The Hartree–Fock weight in dibenzofuran, from energy moments

Dibenzofuran, C₁₂H₈O, has the SMILES c1ccc2c(c1)oc1ccccc12, whose order numbers its heavy atoms. It is held planar, with these (y, z) in Å and their images under y → −y: C1 (−3.40, 0.41), C2 (−3.06, −0.96), C3 (−1.73, −1.36), C4 (−0.73, −0.39), C5 (−1.10, 0.97), C6 (−2.42, 1.40), O7 (0, 1.80). Hydrogens lie on the outer bisectors, with C–H = 1.09 Å. Ĥ is the Coulomb Hamiltonian of 14 π electrons (74 more are frozen) in 10 orbitals: π₁² π₂² π₃² π₄² π₅² π₆² π₇² of Hartree–Fock (RHF) in 6-31G, and the lowest 3 of the 6 virtual π combinations closest to the STO-3G space. Its rounded integrals define a finite-basis problem, not the continuum one. Energies are in mEh, with totals counted from E(RHF) = −533.747 Eh. The Fock levels are π₁ −643 (52% on O7), π₂ −501 (11% each on C6 and C9), π₃ −499 (24% on O7), π₄ −390 (17% each on C1 and C10), π₅ −353 (14% each on C12 and C3), π₆ −315, π₇ −298 (17% each on C1 and C10), π₈ 170 (16% each on C1 and C10), π₉ 217 (15% each on C11 and C2) and π₁₀ 239 (15% each on C5 and C8). Percentages are uncertified weights of orbitals on atoms and, below, of vectors in excitations i → a of the RHF determinant (only the largest are listed).

ψ is the lowest of 2510 ¹A₁ states (in C₂v), with energy E₀. Bound w = |⟨Φ|ψ⟩|², for the RHF determinant Φ, from its Lanczos coefficients a_k (diagonal) and b_k, which encode its energy moments, and a sharp floor under the second level. Bounds are rounded outwards. Widths are taken from the printed bounds; other table entries, intermediate steps and diagnostics use unrounded values.

As exceptions, (V/D)², the share of the variance and the share of the slack come from the printed numbers.

The second ¹A₁ level (53% π₆ → π₈), rounded down, is β = 226. A verified Cholesky factorization of Ĥ − β plus a rank-one term proves that only ψ lies below it (this step needs the whole matrix, and is not timed below). So w is Φ's whole weight below 226. These are the heaviest excitations in ψ, each with the norm V and mean energy D of its part of ĤΦ, and the first-order weight (V/D)² (all uncertified):
excitation | coupling V | energy D | (V/D)² | weight in ψ
π₅ π₆ → π₉ π₁₀ | 73 | 949 | 0.0059 | 0.011
π₆ π₇ → π₈ π₉ | 60 | 705 | 0.0072 | 0.0074
π₅ π₇ → π₈ π₁₀ | 46 | 729 | 0.0040 | 0.0049
π₄ π₆ → π₈ π₁₀ | 51 | 812 | 0.0039 | 0.0035
π₇² → π₈² | 39 | 565 | 0.0048 | 0.0034

Their V² make up 35% of the variance, b₁² = 208.23². With a₁ = 0, Cantelli's inequality gives w ≥ 226²/(226² + 208.23²) ≈ 0.540. Next, a₂ = 908.29, so the Ritz values are 454.145 ∓ √(454.145² + 208.23²) = −45.46 and 953.75. As E₀ is below the first, averaging (Ĥ − 953.75)² in Φ gives w ≤ (208.23² + 953.75²)/999.21² ≈ 0.955 (Gauss). For the other side, the pivots of the Lanczos matrix minus β start from d₁ = −226, with d₂ = 908.29 − 226 + 208.23²/226 = 874.1. Closing the chain with a* = β + b₂²/d₂ = 226 + 375.49²/874.1 = 387.3 makes β an eigenvalue, with the levels −65.5, 226 and 1135 (Gauss–Radau) and the lowest eigenvector (1, −0.3144, 0.2607). No spectrum with these moments has less weight below β (Chebyshev–Markov–Stieltjes), so w ≥ 1/(1 + 0.3144² + 0.2607²) ≈ 0.857.

Repeating this for 8 steps (29 ms to find a_k and b_k), the lowest levels also enclose E₀ (Lehmann, Ritz). The last column uses the uncertified w = 0.93632:
k | a_k | b_k | d_k | a* | E₀ ≥ | E₀ ≤ | w ≥ | w ≤ | width/(1 − w)
1 | 0 | 208 | −226 | 34 | −191.9 | 0 | 0.540 | 1 | 7.2
2 | 908 | 375 | 874 | 387 | −65.5 | −45.4 | 0.857 | 0.955 | 1.5
3 | 1425 | 611 | 1038 | 586 | −53.9 | −50.2 | 0.917 | 0.942 | 0.39
4 | 1745 | 802 | 1160 | 780 | −52.02 | −51.11 | 0.9307 | 0.9380 | 0.11
5 | 2214 | 930 | 1434 | 829 | −51.55 | −51.31 | 0.9347 | 0.9369 | 0.035
6 | 2429 | 1061 | 1600 | 929 | −51.423 | −51.360 | 0.93585 | 0.93651 | 0.010
7 | 2294 | 946 | 1365 | 881 | −51.393 | −51.375 | 0.93618 | 0.93639 | 0.0033
8 | 2203 | 939 | 1322 | 893 | −51.3844 | −51.3796 | 0.936281 | 0.936346 | 0.0010

At k = 3, 77% of the slack is in the lower bound, whose spectrum puts 0.037 at 226. The true second level has 2.6×10⁻⁵, and the heaviest excited levels have 0.0054 at 470 (33% π₇² → π₈²), 0.012 at 574 (17% π₅ π₆ → π₉ π₁₀) and 0.0031 at 591 (16% π₅ π₆ → π₈ π₉), uncertified. Lowering β to 87 or 4 would leave w ≥ 0.868 or 0.645. Knowing E₀ = −51.38 would give Eckart's w ≥ 226/277.38 ≈ 0.814, and Gordon's w ≤ 1/(1 + (51.38/208.23)²) ≈ 0.943, and then [0.923, 0.938] at k = 2, [0.9339, 0.9366] at k = 3 and [0.93575, 0.93640] at k = 4.